Bose–Hubbard model on the zincblende lattice at filling 2

Each site of the infinite zincblende lattice (the diamond net, with A and B sites alternating) holds any number of bosons, n = b†b. An A site (1/2 of all) has 4 neighbours, and a B site has 4 neighbours.
H = −Σ_⟨ij⟩ K_ij + Σ u_i, with K_ij = b_i†b_j + h.c. and u = 30n(n − 1), to which B sites add 12n.
Bound e, the lowest energy per site at mean density ⟨n⟩ = 2.

Bounds and percentage ranges are rounded outwards (lower ends down, upper ends up). Gaps and other percentages come from the printed numbers.

Anderson's bound writes H as a sum of overlapping cluster Hamiltonians h, each at least its lowest level. A chemical potential handles the density: replacing u by v = u − 74n shifts e by −148. Each h conserves N = Σ n, so small N can be diagonalized (levels at or near the minimum are rounded down, to certified floors). For the tail of large N, h is bounded by a sum of one-site floors, since ±K_ij ≤ n_i + n_j.
A bond, from A to B, has h = −K₁₂ + ¼v₁ + ¼v₂. On |0, 4⟩, |1, 3⟩, |2, 2⟩, |3, 1⟩, |4, 0⟩ it is [28, −2, 0, 0, 0; −2, −20, −√6, 0, 0; 0, −√6, −38, −√6, 0; 0, 0, −√6, −26, −2; 0, 0, 0, −2, 16]. For N = 0…4 the lowest levels are 0, −18.803, −34.272, −38.602, −38.7921. For whole n the floor is 7.5n² − 27n ≥ 10n − 44 on A and 7.5n² − 24n ≥ 10n − 38 on B, so h ≥ 10N − 82, which is at least −32 from N = 5 on. So e ≥ 148 + 2 × (−38.7921) ≥ 70.415.

Trial states bound e from above. The best Gutzwiller product of one-site states that was found has n = 2. On-site energy 72 and hopping 0 give e ≤ 72.000. Products of clusters of 2 sites, holding 1/4 of the bonds, give 71.897. Those of 4 sites, holding 3/8 of the bonds, give 71.845. A pair gas starts from n = 2 everywhere, with energy 72. Exciting a bond to the normalized first-order correction to its two sites costs Δ = 720/13, with matrix element τ = 3.397. Let ψ be the square root of a distribution that excites disjoint bonds with weight y² each, y = 0.06. As ψ ≥ 0 and no off-diagonal element of H is positive, other hops can be dropped, and a bond that is excited with probability w adds at most w(Δ − 2τ/y). The monomer–dimer recursion gives w ≥ 0.003511. With 2 bonds per site that adds at most −0.406, so e ≤ 71.594.

In the table, a cluster's bonds first have equal weights within a class, each with its share of its ends. Then each u, n and bond gets its own weight. The chemical potential is optimized for every entry. Sectors up to the listed N are certified one by one, on symmetric states, which hold the lowest level by Perron–Frobenius. A star is all the bonds at one site. A double star is a bond and every bond that touches it. An asterisk means that the tail's floor is reached, so a higher N could do better. Gaps from the reweighted bounds to 71.594 are relative to T = 0.795, the size of the retained hopping energy in the pair gas.
clusters | sites | N ≤ | states in the largest sector | e ≥ (equal) | e ≥ (reweighted) | gap | seconds
bonds | 2 | 24 | 25 | 70.415 | 70.415 | 148% | 0.2
stars | 5, 5 | 18 | 515 | 71.307 | 71.468 | 16% | 3
hexagons | 6 | 17 | 4554 | 71.169 | 71.169 | 53% | 1
double stars | 8 | 22 | 89233 | 71.352 | 71.505* | 11% | 97

For the double stars, leaving the weights of n, of u or of the bonds unoptimized gives 71.404, 71.391 or 71.466. With all weights free, also making equivalent sites agree on every P(n) up to n = 5 gives 71.510. Thus 71.510 ≤ e ≤ 71.594, and the Gutzwiller bound is too high by 51% to 62% of T.

With the hopping scaled by s, using reweighted stars:
s | e ≥ | Gutzwiller e ≤ | its largest |⟨b⟩|
1/4 | 71.972 | 72.000 | 0
1/2 | 71.883 | 72.000 | 0
3/4 | 71.719 | 72.000 | 0
5/4 | 71.111 | 72.000 | 0
3/2 | 70.634 | 71.993 | 0.29
2 | 69.284 | 71.174 | 0.82
As e is concave in s, the true hopping energy at s = 1 is at least (70.634 − 71.594)/0.5 = −1.92 and at most (71.594 − 71.883)/0.5 = −0.578.